Ground-state bootstrap of three planar rotors with gear-like coupling

The angles φⱼ have period 2π, and nⱼ = −i ∂/∂φⱼ has no cut-off. H = n₁² + n₂² + n₃² + V, with
  V = −cos φ₁ − cos φ₂ − cos φ₃ − 4 cos(φ₂ + φ₃) − 4 cos(2φ₁ + φ₂) − 4 cos(2φ₁ + φ₃).
Bound the ground energy E₀ on both sides.

Bounds, including derived ones, are rounded outwards (lower ones down, upper ones up). Gaps and growth factors come from the printed numbers.

The ground state is invariant under (φ₁, φ₂, φ₃) → (−φ₁, −φ₂, −φ₃) and (φ₂, φ₃) → (φ₃, φ₂). For an angle θ, write i[H, θ] = 2κm with [θ, m] = i, and V′ = i[m, V]. The stationarity of m sin tθ is the recursion 2κt⟨m cos tθ m⟩ = ⟨V′ sin tθ⟩ − ½κt³⟨cos tθ⟩. For instance, at t = 1:
  θ = 2φ₁ + φ₂: κ = 5, m = 0.4n₁ + 0.2n₂, V′ = 0.4 sin φ₁ + 0.2 sin φ₂ + 0.8 sin(φ₂ + φ₃) + 4 sin(2φ₁ + φ₂) + 3.2 sin(2φ₁ + φ₃)
    ⟨m cos θ m⟩ = 0.2 + 0.01⟨cos 2φ₁⟩ + 0.02⟨cos(φ₁ + φ₂)⟩ + 0.16⟨cos(φ₂ − φ₃)⟩ − 0.25⟨cos(2φ₁ + φ₂)⟩ + 0.04⟨cos(2φ₁ − φ₃)⟩ − 0.02⟨cos(3φ₁ + φ₂)⟩ − 0.01⟨cos(2φ₁ + 2φ₂)⟩ − 0.04⟨cos(2φ₁ + 2φ₂ + φ₃)⟩ − 0.2⟨cos(4φ₁ + 2φ₂)⟩ − 0.16⟨cos(4φ₁ + φ₂ + φ₃)⟩
  θ = φ₁: κ = 1, m = n₁, V′ = sin φ₁ + 8 sin(2φ₁ + φ₂) + 8 sin(2φ₁ + φ₃)
    ⟨m cos θ m⟩ = 0.25 − 0.25⟨cos φ₁⟩ − 0.25⟨cos 2φ₁⟩ + 2⟨cos(φ₁ + φ₂)⟩ + 2⟨cos(φ₁ + φ₃)⟩ − 2⟨cos(3φ₁ + φ₂)⟩ − 2⟨cos(3φ₁ + φ₃)⟩

For a real periodic F, H is the local energy ε = (H exp F)/exp F plus a positive form in the operators ∂ⱼ − ∂ⱼF. Take
  F = 0.6 cos φ₁ + cos φ₂ + cos φ₃ + 0.4 cos(φ₂ + φ₃) + 0.3 cos(2φ₁ + φ₂) + 0.3 cos(2φ₁ + φ₃)
  ∂₁F = −0.6 sin φ₁ − 0.6 sin(2φ₁ + φ₂) − 0.6 sin(2φ₁ + φ₃)
  ∂₂F = −sin φ₂ − 0.4 sin(φ₂ + φ₃) − 0.3 sin(2φ₁ + φ₂)
  ∂₃F = −sin φ₃ − 0.4 sin(φ₂ + φ₃) − 0.3 sin(2φ₁ + φ₃)
  ε = −1.79 − 0.4 cos φ₁ − 0.4 cos φ₂ − 0.4 cos φ₃ − 0.42 cos 2φ₁ − 0.36 cos(φ₁ + φ₂) − 0.36 cos(φ₁ + φ₃) + 0.5 cos 2φ₂ − 3.2 cos(φ₂ + φ₃) − 0.36 cos(φ₂ − φ₃) + 0.5 cos 2φ₃ − 2.5 cos(2φ₁ + φ₂) − 2.5 cos(2φ₁ + φ₃) − 0.12 cos(2φ₁ − φ₃) − 0.12 cos(2φ₁ − φ₂) + 0.4 cos(2φ₂ + φ₃) + 0.4 cos(φ₂ + 2φ₃) + 0.36 cos(3φ₁ + φ₂) + 0.36 cos(3φ₁ + φ₃) + 0.3 cos(2φ₁ + 2φ₂) + 0.3 cos(2φ₁ + 2φ₃) + 0.16 cos(2φ₂ + 2φ₃) + 0.12 cos(2φ₁ + 2φ₂ + φ₃) + 0.12 cos(2φ₁ + φ₂ + 2φ₃) + 0.225 cos(4φ₁ + 2φ₂) + 0.36 cos(4φ₁ + φ₂ + φ₃) + 0.225 cos(4φ₁ + 2φ₃)
A sum of squares proves ε ≥ −8.9, so E₀ ≥ −8.9.

At level L, an operator O combines products of up to L of V's exponentials, and of up to L − 1 with one nⱼ. Every state has ⟨O†O⟩ ≥ 0, and the ground state is stationary and has ⟨O†[H, O]⟩ ≥ 0 too. The least and greatest ⟨H⟩ that they allow bound E₀, by exactly checked semidefinite duals. The gap is from the lower bound to the best trial energy, relative to the zero-point energy, E₀ − min V ≈ 7.30.

L | operators | lower, from ⟨O†O⟩ alone | lower | upper | gap | seconds
1 | 16 | −8.42 | −8.28 | none | 0.079 | 0.1
2 | 106 | −7.715 | −7.7065 | −2.79 | 3.8×10⁻⁴ | 16

Trial states give E₀ ≤ −7.39 (a product state) and E₀ ≤ −7.7037 (all |nⱼ| ≤ 9). With constraints left out at level 2:

restriction | lower | distance from the best trial energy grows by
no exponential multiplies an nⱼ | −7.748 | ×16
no product of two exponentials | −7.736 | ×12
no new operator uses 2φ₁ + φ₂ or 2φ₁ + φ₃ | −7.741 | ×13

The constraints bound other means too. The last two columns are uncertified.

mean of | certified at level 2, with ⟨H⟩ ≤ the trial energy | an optimum of ⟨O†O⟩ ≥ 0 at level 1 | product state
cos(2φ₁ + φ₂) | [0.6598, 0.6621] | 0.69 | 0.64
cos(φ₂ + φ₃) | [0.7706, 0.7726] | 0.77 | 0.76
cos φ₁ | [0.9120, 0.9190] | 0.88 | 0.93
cos φ₂ | [0.8488, 0.8519] | 0.79 | 0.87

O = −sin φ₂ + sin φ₃ has zero mean, ⟨O[H, O]⟩ ≤ 1.528 and ⟨O²⟩ ≥ 0.561, so E₁ − E₀ ≤ 2.724 (diagonalization gives 1.832). Second-order perturbation theory gives −8.700, which is provably too low. The harmonic approximation min V + ½Σω, with min V ≈ −15 and ω ≈ 3.16, 3.98, 8.73, gives −7.065, which is provably too high.